Magnetization steps of spins 1 on a pair of butterflies linked at the wing tips

All 8 sites have spin s = 1. H = Σ J Sᵢ·Sⱼ over 12 bonds:
J = 1 on 1–2, 1–3, 1–4, 2–3, 2–4, 3–7, 4–8, 5–6, 5–7, 5–8, 6–7, 6–8
Bound the lowest energy E(S) of each total spin. With M the total Sᶻ, which M are provably the ground state's in H − hM?

Bounds on E(S) are rounded outwards (lower ones down, upper ones up), and the largest ε is rounded up. Gaps, steps and percentages come from the printed numbers.

The polarized state has E(8) = 12×1 = 12. A magnon Σ uᵢS⁻ᵢ lowers this by ε if εuᵢ = Σⱼ J sⱼ(uᵢ − uⱼ). Here Σⱼ J sⱼ is 3 on every site, which leads to ε(ε − 2)(ε − 4)⁴(ε² − 6ε + 4) = 0. The largest ε is the top root of ε² − 6ε + 4, just under 5.2361. With each spin split into 2s spins 1/2, magnons are bosons whose hard cores and SᶻSᶻ repulsion (J > 0) only raise the energy, so E(8 − k) ≥ 12 − 5.2361k, and ε is the saturation field.

For S = 4, split H − 3M into solvable pieces, whose minima add up to a lower bound. S(A) sums the spins on the sites A, and a ⊗ b → c gives the sizes of two spins and of their sum. M′ is a piece's own M:
  S₃·S₇ − M′ is least at 1 ⊗ 1 → 0: −2 − 1×0 = −2; likewise S₄·S₈
  0.25 S(1,2,3)² − M′ is least at spin 1: 0.25×2 − 1×1 = −0.5; likewise S(1,2,4)², S(5,6,7)² and S(5,6,8)²
  0.5 S(1,2)·S(3,4) − M′ is least at 2 ⊗ 2 → 1: 0.5×(−5) − 1×1 = −3.5; likewise S(5,6)·S(7,8)
Bonds in several pieces get their full J: 2×0.5 = 1 on 1–2, 1–3 (and bonds equivalent by symmetry). The pieces' fields total 3×1 = 3 on every site. Subtract the squares' s(s+1) terms, 6. The sum is −2×2 − 4×0.5 − 2×3.5 − 6 = −19, so at M = S, E(S) ≥ −19 + 3S.

A moment bound minimizes ⟨H⟩ requiring only ⟨O†O⟩ ≥ 0 for spin polynomials O of a given degree (at degree 3, scalars and vectors on connected sites), and that S² acts as S(S+1) in the moments used. From degree 2 it also uses two facts about a sector's lowest state: ⟨[H, Sᵢ·Sⱼ×Sₖ]⟩ = 0, and ⟨[O, [H, O]]⟩ ≥ 0 for O = Σ c Sᵢ·Sⱼ. At S = 4 the sizes are 7 (<0.1 s), 67 (<0.1 s) and 208 (0.2 s) moments. Certified bounds on E(S), with the pieces retuned for each S:
S | multiplets | magnons ≥ | pieces ≥ | degree 1 ≥ | degree 2 ≥ | degree 3 ≥ | trial ≤
7 | 7 | 6.763 | 6.666 | 0.695 | 6.594 | 6.763 | 6.764
6 | 28 | 1.527 | 1.333 | −3.720 | 1.889 | 2.066 | 2.085
5 | 76 | −3.709 | −3.500 | −7.434 | −2.113 | −1.947 | −1.905
4 | 154 | −8.945 | −7.000 | −10.447 | −5.395 | −5.253 | −5.212
3 | 238 | −14.181 | −10.000 | −12.772 | −7.949 | −7.817 | −7.775
2 | 280 | −19.417 | −12.500 | −14.437 | −9.767 | −9.654 | −9.616
1 | 232 | −24.653 | −13.750 | −15.493 | −10.891 | −10.811 | −10.761
0 | 91 | −29.889 | −14.000 | −16.001 | −11.404 | −11.291 | −11.287

Relative to the spectrum's width, about 12 + 11.287 = 23.287, the worst gaps to the trial energies are 80% for magnons (at S = 0), 13% for pieces (at S = 1), 26% for degree 1 (at S = 7), 0.89% for degree 2 (at S = 5) and 0.21% for degree 3 (at S = 1).

M = S is lowest wherever its trial energy − hS is below the lower bound − hS′ of every other spin S′. That proves these steps below saturation:
  M = 0 between h = 0 and −10.811 + 11.287 = 0.476
  M = 1 between h = −10.761 + 11.291 = 0.53 and −9.654 + 10.761 = 1.107
  M = 2 between h = −9.616 + 10.811 = 1.195 and −7.817 + 9.616 = 1.799
  M = 3 between h = −7.775 + 9.654 = 1.879 and −5.253 + 7.775 = 2.522
  M = 4 between h = −5.212 + 7.817 = 2.605 and −1.947 + 5.212 = 3.265
  M = 5 between h = −1.905 + 5.253 = 3.348 and 2.066 + 1.905 = 3.971
  M = 6 between h = 2.085 + 1.947 = 4.032 and 6.763 − 2.085 = 4.678
  M = 7 between h = 6.764 − 2.066 = 4.698 and 12 − 6.764 = 5.236
The widest of these, at 1/2 of the full M, spans 13% of the saturation field.